Classical spins with Dzyaloshinskii–Moriya terms on the honeycomb lattice, with J₁, D₁ and J₂

The infinite honeycomb lattice consists of the integer points (x, y) with x − y not divisible by 3, with metric R² = x² + xy + y². Each site has a classical unit vector S in three dimensions, and each pair of class 1 has the energy J₁ S·S′ + D₁ n·(S×S′) and each pair of class 2 has the energy J₂ S·S′. For the separation (x, y) from S to S′, n is the shortest integer vector along (x + y, −x, −y).

class | R² | example | pairs per site
1 | 1 | (1,0) to (0,1) | 3/2
2 | 3 | (2,0) to (0,1) | 3

Bound the ground-state energy per site, E₀, for (J₁, D₁, J₂) = (−1, 2, −1), (6, 3, 2), (−1, −1, 2) and (2, −2, −1).

Decimal bounds are rounded outwards (lower ones down, upper ones up). Gaps come from the printed bounds.

The Luttinger–Tisza method relaxes |S| = 1 on every site to ⟨|S|²⟩ = 1 on average. The energy is then a quadratic form in Fourier modes, so E₀ ≥ min λ(k), where λ is the lowest eigenvalue of Λ = ½ Σ M e^(ik·r), summed over the separations r from one sublattice to another, with M the matrix of a bond S·MS′. Here k·r = ux + vy, and the sublattices are those of (0,1) and (1,0). The nonzero upper entries are
Λ(1x,1x) = Λ(1y,1y) = Λ(1z,1z) = Λ(2x,2x) = Λ(2y,2y) = Λ(2z,2z) = J₂(cos(2u−v) + cos(u+v) + cos(u−2v))
Λ(1x,2x) = Λ(1y,2y) = Λ(1z,2z) = (1/2)J₁(e^(i(u−v)) + e^(iv) + e^(−iu))
Λ(1x,2y) = (1/2)D₁(e^(i(u−v)) − e^(iv))
Λ(1x,2z) = (1/2)D₁(e^(i(u−v)) − e^(−iu))
Λ(1y,2x) = −(1/2)D₁(e^(i(u−v)) − e^(iv))
Λ(1y,2z) = (1/2)D₁(e^(iv) − e^(−iu))
Λ(1z,2x) = −(1/2)D₁(e^(i(u−v)) − e^(−iu))
Λ(1z,2y) = −(1/2)D₁(e^(iv) − e^(−iu))

Symmetric points of the zone, with some exact eigenvalues, are:
k₁ = (0°, 0°): (6J₂ − 3J₁)/2 (×3), (3J₁ + 6J₂)/2 (×3)
k₂ = (120°, 0°): (−3D₁ − 3J₂)/2 (×2), −3J₂/2 (×2), (3D₁ − 3J₂)/2 (×2)
k₃ = (120°, 60°): (−J₁ − 2J₂)/2, (J₁ − 2J₂)/2, and four more

For (−1, 2, −1), the largest singular value of M is 3 in class 1 and 1 in class 2, so term by term E₀ ≥ −(3/2)·3 − 3·1 = −15/2.
In floating point, λ = −9/2, −3/2, −1.8723 at the symmetric points. The least found is −4.9244, at k = (11.6°, −11.6°). A grid of N steps along each reciprocal period misses at most B(2π/N)²/8, where B sums bounds on Λ's second derivatives in those phases. With B = 62/9, the grids N = 8, 64, 8192 (refined only where needed, in interval arithmetic) have the least λ = −4.8898, −4.9241, −4.92438, and so prove E₀ ≥ −5.43, −4.9324, −4.9244, in 0.5 s.
Coplanar spins at azimuth k·r + φ on the site at r (one φ for each sublattice), with k = (11.6°, −11.6°), φ = (0°, −2°), all at polar angle 90° (as whenever none is given), turning right-handedly about (0,1,−1) and averaged over a common phase, have energies per site, coupling by coupling, of (−1.43812, −0.84396, −2.64230) and E ≤ −4.9243. So −4.9244 ≤ E₀ ≤ −4.9243. Relative to the size of the upper bound, the gaps were 52% (terms) and 0.0020% (Luttinger–Tisza, all from the grid and rounding).

For (6, 3, 2), the largest singular value of M is √54 in class 1 and 2 in class 2, so term by term E₀ ≥ −(3/2)·√54 − 3·2 ≥ −17.03.
Here λ = −3, −15/2, −7.1962 at the symmetric points. The least found is −8.9886, at k = (82.7°, 0°). With B = 46/3, the grids N = 8, 64, 8192 have the least λ = −8.9083, −8.9854, −8.98855, and so prove E₀ ≥ −10.1, −9.004, −8.9886, in 0.2 s.
Noncoplanar spins, optimized in the 26-site cell with periods (3,0), (−5,13) (directions not listed), have energies (−3.62178, −3.90379, −1.45998) and E ≤ −8.9855. So −8.9886 ≤ E₀ ≤ −8.9855. The gaps were 90% (terms) and 0.035% (Luttinger–Tisza).

For (−1, −1, 2), the largest singular value of M is √3 in class 1 and 2 in class 2, so term by term E₀ ≥ −(3/2)·√3 − 3·2 ≥ −8.60.
Here λ = 9/2, −9/2, −7/2 at the symmetric points. The least found is −4.5188, at k = (115.2°, 0°). With B = 88/9, the grids N = 8, 64, 8192 have the least λ = −4.4024, −4.5174, −4.5188, and so prove E₀ ≥ −5.16, −4.530, −4.5189, in 0.1 s. The eigenvector there is elliptical, with axis ratio 0.64 on the first sublattice.
Noncoplanar spins, optimized in the 32-site cell with periods (3,0), (−8,16) (directions not listed), have energies (−0.0928, −1.4263, −2.9354) and E ≤ −4.4545. So −4.5189 ≤ E₀ ≤ −4.4545. The gaps were 93% (terms) and 1.4% (Luttinger–Tisza).

For (2, −2, −1), the largest singular value of M is √12 in class 1 and 1 in class 2, so term by term E₀ ≥ −(3/2)·√12 − 3·1 ≥ −8.20.
Here λ = −6, −3/2, −2 at the symmetric points. The least found is −6.3711, at k = (10.1°, −10.1°). With B = 68/9, the grids N = 8, 64, 8192 have the least λ = −6.2872, −6.3709, −6.3711, and so prove E₀ ≥ −6.87, −6.3801, −6.3712, in 0.5 s.
Coplanar spins with k = (10.1°, −10.1°), φ = (0°, 179.1°), turning right-handedly about (0,1,−1) and averaged over a common phase, have energies (−2.90706, −0.73726, −2.72679) and E ≤ −6.3711. So −6.3712 ≤ E₀ ≤ −6.3711. The gaps were 29% (terms) and 0.0016% (Luttinger–Tisza, all from the grid and rounding).